Quantum Max Cut on a bipartite graph with 8 vertices and 15 edges

On 8 qubits, hᵢⱼ = (1 − SWAPᵢⱼ)/2 projects on a singlet. Bound the top eigenvalue λ of Σ hᵢⱼ over the 15 edges 1–2, 1–4, 1–6, 2–3, 2–5, 2–7, 2–8, 3–4, 3–6, 4–5, 4–7, 4–8, 5–6, 6–7, 6–8.

Bounds are rounded outwards (lower ones down, upper ones up). Percentages come from the printed bounds, and the share of λ that the cut achieves is rounded down.

Any state's score bounds λ from below. A maximum cut, {1,3,5,7,8} | {2,4,6}, takes every edge, and scores 15/2 as a product state. Singlets on the matching 2–8, 4–7, 5–6 leave 1/4 on the other edges, and score 3 + 12/4 = 6.

From above, a star of d edges has Σh ≤ (d+1)/2, so the positive parts of 2⟨h⟩ − 1 form a fractional matching. Its dual, yᵢ + yⱼ ≥ 1 with y = 1 on {2,4,6} (0 elsewhere), gives λ ≤ (15 + 3)/2 = 9.

Squares of Hermitian operators are nonnegative, and expand by h² = h and {hᵢⱼ, hᵢₖ} = (hᵢⱼ + hᵢₖ − hⱼₖ)/2. Images are under the 720 symmetries generated by (7 8), (5 7), (4 6), (3 5), (2 4) and (1 3).
  (3 − (h₁₂ + h₂₃ + h₂₅ + h₂₇ + h₂₈))² = 9 − 3(h₁₂ + h₂₃ + h₂₅ + h₂₇ + h₂₈) − 0.5(h₁₃ + h₁₅ + h₁₇ + h₁₈ + h₃₅ + h₃₇ + h₃₈ + h₅₇ + h₅₈ + h₇₈), weight 1, 3 images
The weighted sum is ≥ 0, with constant 3×9 = 27. Dropping non-edges, each coefficient of −h should reach 3:
  15 edges like 1–2: 3
So λ ≤ 27/3 = 9.

An eigenstate of total spin 1 attains this, so λ = 9 exactly. At level k of a hierarchy, a semidefinite program finds the best sum of squares of degree-k polynomials in Paulis or swaps:
  Pauli level 1 (3 moments): λ ≤ 15.0001, 67% off
  swap level 1 (8 moments): λ ≤ 9.00001, <0.001% off

Total spin 4 scores 0. For each lower total spin S, the top eigenvalue, and its bound from swap level 1 with ⟨hS²⟩ = S(S+1)⟨h⟩ imposed:
  S = 3, irrep [7,1], dimension 8 − 1 = 7: 4; bound 4.001
  S = 2, irrep [6,2], dimension 28 − 8 = 20: 7; bound 7.001
  S = 1, irrep [5,3], dimension 56 − 28 = 28: 9; bound 9.001
  S = 0, irrep [4,4], dimension 70 − 56 = 14: 7.5; bound 7.501
Only S = 1 has a bound reaching λ.

By the printed squares alone, the cut achieves 7.5/9 ≥ 83.3% of λ.